7 repelling beads joined by 8 springs

Classical beads a to g move in three dimensions. Each of the springs ab, bc, bd, bf, bg, cd, de, fg has the energy r²/2, and each of the 21 pairs of beads adds 1/r, r being their distance. Springs can cross. Enclose the lowest energy E₀.

Bounds are rounded outwards (lower ones down, upper ones up), the best c down, and energies in other dimensions up. Unless stated otherwise, gaps come from the printed bounds.

For any w > 0, 1/r ≥ m(w) − wr²/2 with m = (3/2)w^(1/3), and equality at w = 1/r³. Giving each pair a weight w leaves Σ m(w) plus a quadratic form in the positions, with the matrix Ω = L − L(w), where L is the springs' graph Laplacian and L(w) that of the weights. So Ω ⪰ 0 proves E₀ ≥ Σ m(w).

Equal weights. The degrees are 1, 5, 2, 3, 1, 2, 2, and det(λ − L) = λ(λ − 1)(λ − 3)(λ⁴ − 12λ³ + 45λ² − 58λ + 21). Its lowest nonzero root, 0.59615, must cover the eigenvalue 7w of L(w), so w = 0.08516 (rounded down) and E₀ ≥ 13.85.

Paths. There are 8, 10, 3 pairs at graph distances D = 1, 2, 3. Try w = c/D³. By Cauchy–Schwarz a pair's r² is at most D times the sum of r² along a shortest path, so it loads each spring there by c/D², shared equally among such paths. The loads, divided by c, are
bd: 1 + 4/4 + 3/9 = 2.3333
ab: 1 + 4/4 + 1/9 = 2.1111
bf bg: 1 + 3/4 + 1/9 = 1.8611
de: 1 + 2/4 + 3/9 = 1.8333
bc: 1 + 3/4 = 1.75
cd: 1 + 1/4 = 1.25
fg: 1
Loads up to 1 keep Ω ⪰ 0, so c ≈ 0.4286. The unrounded c gives m ≈ 1.1309, 0.5655, 0.3770 and E₀ ≥ 15.83. Testing Ω directly allows c = 0.5392, for 17.09.

Free weights. E is convex in the Gram matrix of the beads, so its minimum in 6 dimensions is easy to find, and its unrounded distances give the best w, here rounded down.
pairs | D | r | w | m | r in 3D
ab | 1 | 1.344 | 0.411 | 1.1152 | 1.34
bc | 1 | 1.191 | 0.592 | 1.2595 | 1.19
bd | 1 | 1.438 | 0.336 | 1.0428 | 1.44
bf bg | 1 | 1.255 | 0.506 | 1.1953 | 1.25–1.26
cd | 1 | 1.038 | 0.893 | 1.4445 | 1.03
de | 1 | 1.233 | 0.533 | 1.2162 | 1.23
fg | 1 | 0.969 | 1.09 | 1.5437 | 0.96
ac | 2 | 2.087 | 0.109 | 0.7165 | 2.08
ad | 2 | 2.325 | 0.0795 | 0.6450 | 2.33
af ag | 2 | 2.045 | 0.116 | 0.7315 | 2.04–2.05
be | 2 | 2.651 | 0.0536 | 0.5656 | 2.66
ce | 2 | 2.131 | 0.103 | 0.7031 | 2.12
cf cg | 2 | 2.212 | 0.0923 | 0.6779 | 2.10–2.33
df dg | 2 | 2.469 | 0.0664 | 0.6074 | 2.39–2.56
ae | 3 | 3.399 | 0.0254 | 0.4409 | 3.41
ef eg | 3 | 3.596 | 0.0215 | 0.4171 | 3.46–3.75
Ω has the diagonal 0.143, 2.595, 0.118, 1.026, 0.242, 0.108, 0.108, and exact elimination finds only the positive pivots 0.143, 0.171, 0.03, 0.02, 0.0006, 0.009. So E₀ ≥ 17.951. Weights of 14 digits (<0.01 s) give 17.9663, and with the best of 150 descents in 3D,
17.9663 ≤ E₀ ≤ 17.9732.

Relative to the upper bound, the gap is 23% with equal weights, 12% with paths, 4.9% with the best c and 0.038% with free weights. The relaxed optimum spans 4 dimensions (numerically), with Σx² = 10.5, 2.52, 0.927, 0.470 along its principal axes. The trial has Σx² = 10.6, 2.53, 1.34. Of the gap, from unrounded values, 0.1% is the quadratic form Ω, and the tangents lose 99.9%, led by the rows of cf (55.8%), df (22.3%) and ef (20.1%). The best energies found in 1D (20.3969) and in 2D (18.0658) obey the same bound.